Density-matrix bounds for HNB⁻ as the N–H bond stretches, (8e, 7o)

The model geometry is linear, with these bond lengths in Å: B–N 1.29; N–H 1.00. From there N–H is set to r = 0.8, 1, 1.2, 1.4, 1.7, 2 and 2.5 Å, the pieces moving rigidly. At each point H is the Coulomb Hamiltonian of 8 electrons in the 7 natural orbitals of a ¹A₁ CASSCF/def2-TZVP solution, with 3 inner orbitals (3 a₁) kept full. This finite model is defined by its integrals in double precision, and its lower bounds say nothing about the continuum.

Orbitals at 1 Å (C2v labels; main atomic weights):
1 (a₁): σ(B–N); B 2p 49%, N 2s 26%
2 (a₁): σ(N–H); H 1s 38%, N 2p 38%
3 (b₁), 4 (b₂): π(B–N); N 2p 75%, B 2p 24%
5 (b₁), 6 (b₂): π*(B–N); B 2p 52%, N 2p 23%, non-valence 25%
7 (a₁): σ*(N–H); H 1s 57%, N 2p 21%

E(r) is H's lowest singlet eigenvalue, in millihartree (mEh) from −79.696 hartree. The correlation energy will mean its depth below the restricted Hartree–Fock solution of H that is reached from Φ, the closed-shell determinant of these orbitals with most weight in that state. How do the lower bounds hold up along this path, and do MP2 or coupled cluster fall below them?

Energy bounds are rounded outwards (lower ones down, upper ones up), and MP2, CCSD and CCSD(T) energies towards E. The bounds' gaps, and the percentages that follow, come from the printed numbers.

⟨H⟩ is linear in the one- and two-electron density matrices (the moments), so its minimum under conditions that every state obeys is a lower bound, here certified in interval arithmetic. The minimizing moments are called the optimum. With annihilators a, occupations n = a†a and their total N, ⟨B†B⟩ ≥ 0 for any linear combination B of monomials aa (D), a†a† (Q) or a†a (G). For aaa (T1) or a†aa (T2), the three-electron terms cancel in ⟨B†B + BB†⟩ ≥ 0. The moments are spin-invariant, and obey the sum rules ⟨X(N − 8)⟩ = ⟨XS_z⟩ = 0 for X = 1 or a†a.

Full CI gives the trial state Ψ (¹A₁), which is numerically exact, so the gaps below are the lower bounds' own slack.
r | natural occupations | weight of Φ | correlation energy | E ≤
0.8 Å | 2.00 1.99 1.96 1.96 0.04 0.04 0.01 | 0.96 | 82.5 | −33.442
1 Å | 2.00 1.98 1.96 1.96 0.04 0.04 0.02 | 0.95 | 89.7 | −89.456
1.2 Å | 2.00 1.96 1.96 1.96 0.04 0.04 0.04 | 0.94 | 100 | −66.337
1.4 Å | 1.99 1.95 1.95 1.93 0.07 0.05 0.05 | 0.92 | 114 | −25.513
1.7 Å | 1.95 1.94 1.94 1.84 0.21 0.07 0.07 | 0.84 | 146 | 22.569
2 Å | 1.94 1.92 1.92 1.57 0.48 0.08 0.08 | 0.70 | 188 | 40.143
2.5 Å | 1.96 1.92 1.92 1.28 0.74 0.09 0.09 | 0.57 | 239 | 48.055

Lower bounds, with each gap as a share of the correlation energy:
r | DQ | DQG | DQG+T1 | DQG+T1+T2
0.8 Å | −379 (419%) | −37.25 (4.6%) | −35.320 (2.3%) | −33.774 (0.40%)
1 Å | −474 (429%) | −94.27 (5.4%) | −91.94 (2.8%) | −89.848 (0.44%)
1.2 Å | −498 (432%) | −72.44 (6.1%) | −69.39 (3.1%) | −66.839 (0.50%)
1.4 Å | −505 (421%) | −34.58 (8.0%) | −29.63 (3.6%) | −26.172 (0.58%)
1.7 Å | −590 (420%) | 4.62 (12%) | 15.77 (4.7%) | 21.142 (0.98%)
2 Å | −595 (338%) | 19.9 (11%) | 32.66 (4.0%) | 38.297 (0.98%)
2.5 Å | −540 (246%) | 29.66 (7.7%) | 41.39 (2.8%) | 46.382 (0.70%)
mean seconds | 0.03 | 0.05 | 0.1 | 0.5

Next is the DQG optimum, uncertified. An eigenvalue is the least value of a condition's mean square over B with coefficients of norm 1 (– if above −10⁻⁵).
r | DQG gap | largest difference from Ψ's occupations | T1 eigenvalue | T2 eigenvalue | gap closed by T1
0.8 Å | 3.808 | 0.0038 | −0.0036 | −0.0044 | 51%
1 Å | 4.814 | 0.0043 | −0.0035 | −0.0045 | 48%
1.2 Å | 6.103 | 0.0050 | −0.0047 | −0.0064 | 50%
1.4 Å | 9.067 | 0.018 | −0.0076 | −0.010 | 55%
1.7 Å | 17.949 | 0.057 | −0.022 | −0.031 | 62%
2 Å | 20.243 | 0.043 | −0.029 | −0.037 | 63%
2.5 Å | 18.395 | 0.036 | −0.030 | −0.033 | 64%

At 1 Å, Ψ has the leading weights |2222000⟩ 0.952, |2211110⟩ 0.013, |2202200⟩ 0.0087 (digits are occupations of that point's natural orbitals, in order). The DQG optimum violates T2, for example on orbitals 2 [σ(N–H)], 3 [π(B–N)], 5 [π*(B–N)] and 7 [σ*(N–H)]. Take B₁ = a†₂↓a₅↑a₂↑ and B₂ = a†₃↓a₇↑a₂↑ (braces are anticommutators).
rounded mean of | Ψ | DQG
{B₁†, B₁} = n₂↑(1−n₂↓)n₅↑ + (1−n₂↑)n₂↓(1−n₅↑) = n₂↓ − n₂↑n₂↓ + n₂↑n₅↑ − n₂↓n₅↑ | 0.0051 | 0.0039
{B₂†, B₂} = n₂↑(1−n₃↓)n₇↑ + (1−n₂↑)n₃↓(1−n₇↑) | 0.0008 | 0.0002
{B₁†, B₂} = −[n₂↑ + (1−n₂↑)]a†₃↓a†₅↑a₇↑a₂↓ = −a†₃↓a†₅↑a₇↑a₂↓ | −0.0008 | −0.0022
In the last column the cross term's size exceeds the Cauchy–Schwarz limit √(0.0039×0.0002) = 0.0009. For B = B₁ + 2B₂, ⟨B†B + BB†⟩ = 0.0039 + 4×0.0002 − 4×0.0022 = −0.0041, against 0.0051 in Ψ. Alone, this 2×2 block gives E ≥ −94.25, closing 0.4% of the gap.

That optimum also violates T1, for example on orbitals 2 [σ(N–H)], 3 [π(B–N)], 5 [π*(B–N)] and 7 [σ*(N–H)]. Take B₁ = a₇↑a₃↑a₂↓ and B₂ = a₅↑a₃↓a₃↑.
rounded mean of | Ψ | DQG
{B₁†, B₁} = n₂↓n₃↑n₇↑ + (1−n₂↓)(1−n₃↑)(1−n₇↑) = 1 − n₂↓ − n₃↑ − n₇↑ + n₂↓n₃↑ + n₂↓n₇↑ + n₃↑n₇↑ | 0.0049 | 0.0035
{B₂†, B₂} = n₃↑n₃↓n₅↑ + (1−n₃↑)(1−n₃↓)(1−n₅↑) | 0.0007 | 0.0002
{B₁†, B₂} = −[n₃↑ + (1−n₃↑)]a†₂↓a†₇↑a₅↑a₃↓ = −a†₂↓a†₇↑a₅↑a₃↓ | −0.0008 | −0.0022
In the last column the cross term's size exceeds the Cauchy–Schwarz limit √(0.0035×0.0002) = 0.0008. For B = B₁ + 2B₂, ⟨B†B + BB†⟩ = 0.0035 + 4×0.0002 − 4×0.0022 = −0.0045, against 0.0045 in Ψ. Alone, this 2×2 block gains next to nothing.

At 2 Å, where the DQG gap is largest in mEh, Ψ has the leading weights |2222000⟩ 0.702, |2220200⟩ 0.191, |1122110⟩ 0.014. The DQG optimum violates T2, for example on orbitals 2, 3 [π(B–N)] and 6, 7 [π*(B–N)]. Take B₁ = a†₇↓a₆↓a₃↑ and B₂ = a†₇↓a₇↑a₂↓.
rounded mean of | Ψ | DQG
{B₁†, B₁} = n₃↑n₆↓(1−n₇↓) + (1−n₃↑)(1−n₆↓)n₇↓ = n₇↓ + n₃↑n₆↓ − n₃↑n₇↓ − n₆↓n₇↓ | 0.048 | 0.048
{B₂†, B₂} = n₂↓n₇↑(1−n₇↓) + (1−n₂↓)(1−n₇↑)n₇↓ | 0.018 | 0.004
{B₁†, B₂} = [(1−n₇↓) + n₇↓]a†₃↑a†₆↓a₇↑a₂↓ = a†₃↑a†₆↓a₇↑a₂↓ | 0.018 | 0.027
In the last column the cross term's size exceeds the Cauchy–Schwarz limit √(0.048×0.004) = 0.014. For B = B₁ − 2B₂, ⟨B†B + BB†⟩ = 0.048 + 4×0.004 − 4×0.027 = −0.044, against 0.048 in Ψ. Alone, this 2×2 block gives E ≥ 20.21, closing 1.5% of the gap.

That optimum also violates T1, for example on orbitals 2 [π(B–N)] and 6 [π*(B–N)]. For B = a₆↑a₂↓a₂↑, {B†, B} = n₂↑n₂↓n₆↑ + (1−n₂↑)(1−n₂↓)(1−n₆↑) = 1 − n₂↑ − n₂↓ − n₆↑ + n₂↑n₂↓ + n₂↑n₆↑ + n₂↓n₆↑ has the mean 0.004 in Ψ, but −0.008 in that optimum. Alone, this inequality gives E ≥ 20.16, closing 1.3% of the gap.

At 2.5 Å, Ψ has the leading weights |2222000⟩ 0.573, |2220200⟩ 0.322, |2112011⟩ 0.012. The DQG optimum violates T2, for example on orbitals 3 [π(B–N)] and 6, 7 [π*(B–N)]. For B = a†₆↑a₇↑a₃↑, {B†, B} = n₃↑(1−n₆↑)n₇↑ + (1−n₃↑)n₆↑(1−n₇↑) = n₆↑ − n₃↑n₆↑ + n₃↑n₇↑ − n₆↑n₇↑ has the mean 0.008 in Ψ, but −0.007 in that optimum. Alone, this inequality, the better of two tried, gives E ≥ 30.04, closing 2.1% of the gap.

MP2, CCSD (iterated from the CISD amplitudes) and CCSD(T) are floating-point values for the same H, on the restricted Hartree–Fock solution that Φ relaxes to. A value below a lower bound is marked with the first rung that shows it. A ? means that the printed bounds do not decide. Unmarked values lie above E.
r | HOMO–LUMO gap (hartree) | MP2 | CCSD | CCSD(T)
0.8 Å | 0.81 | −27.6 | −32.80 | −32.95
1 Å | 0.91 | −81.2 | −88.83 | −88.90
1.2 Å | 0.83 | −55.6 | −65.50 | −65.62
1.4 Å | 0.64 | −10.7 | −24.13 | −24.55
1.7 Å | 0.38 | 53.3 | 29.3 | 24.41
2 Å | 0.28 | 91.1 | 58.0 | 40.016 ?
2.5 Å | 0.21 | 103.9 | 67.5 | 36.5 < DQG+T1
CCSD(T) is below this H's exact energy at 2.5 Å, by at least 46.382 − 36.5 = 9.882 mEh (4.1% of the correlation energy).

One point's lower bound and another's upper bound enclose E(2.5 Å) − E(1 Å), which the trial energies put at 137.511.
conditions | at least | at most | width over that
DQG | 29.66 − (−89.456) = 119.116 | 48.055 − (−94.27) = 142.325 | 17%
DQG+T1 | 41.39 − (−89.456) = 130.846 | 48.055 − (−91.94) = 139.995 | 6.7%
DQG+T1+T2 | 46.382 − (−89.456) = 135.838 | 48.055 − (−89.848) = 137.903 | 1.5%
DQG proves that 1 Å is the lowest of these points in this orbital space, whereas DQ cannot rule out 0.8 Å, 1.2 Å, 1.4 Å, 1.7 Å, 2 Å or 2.5 Å.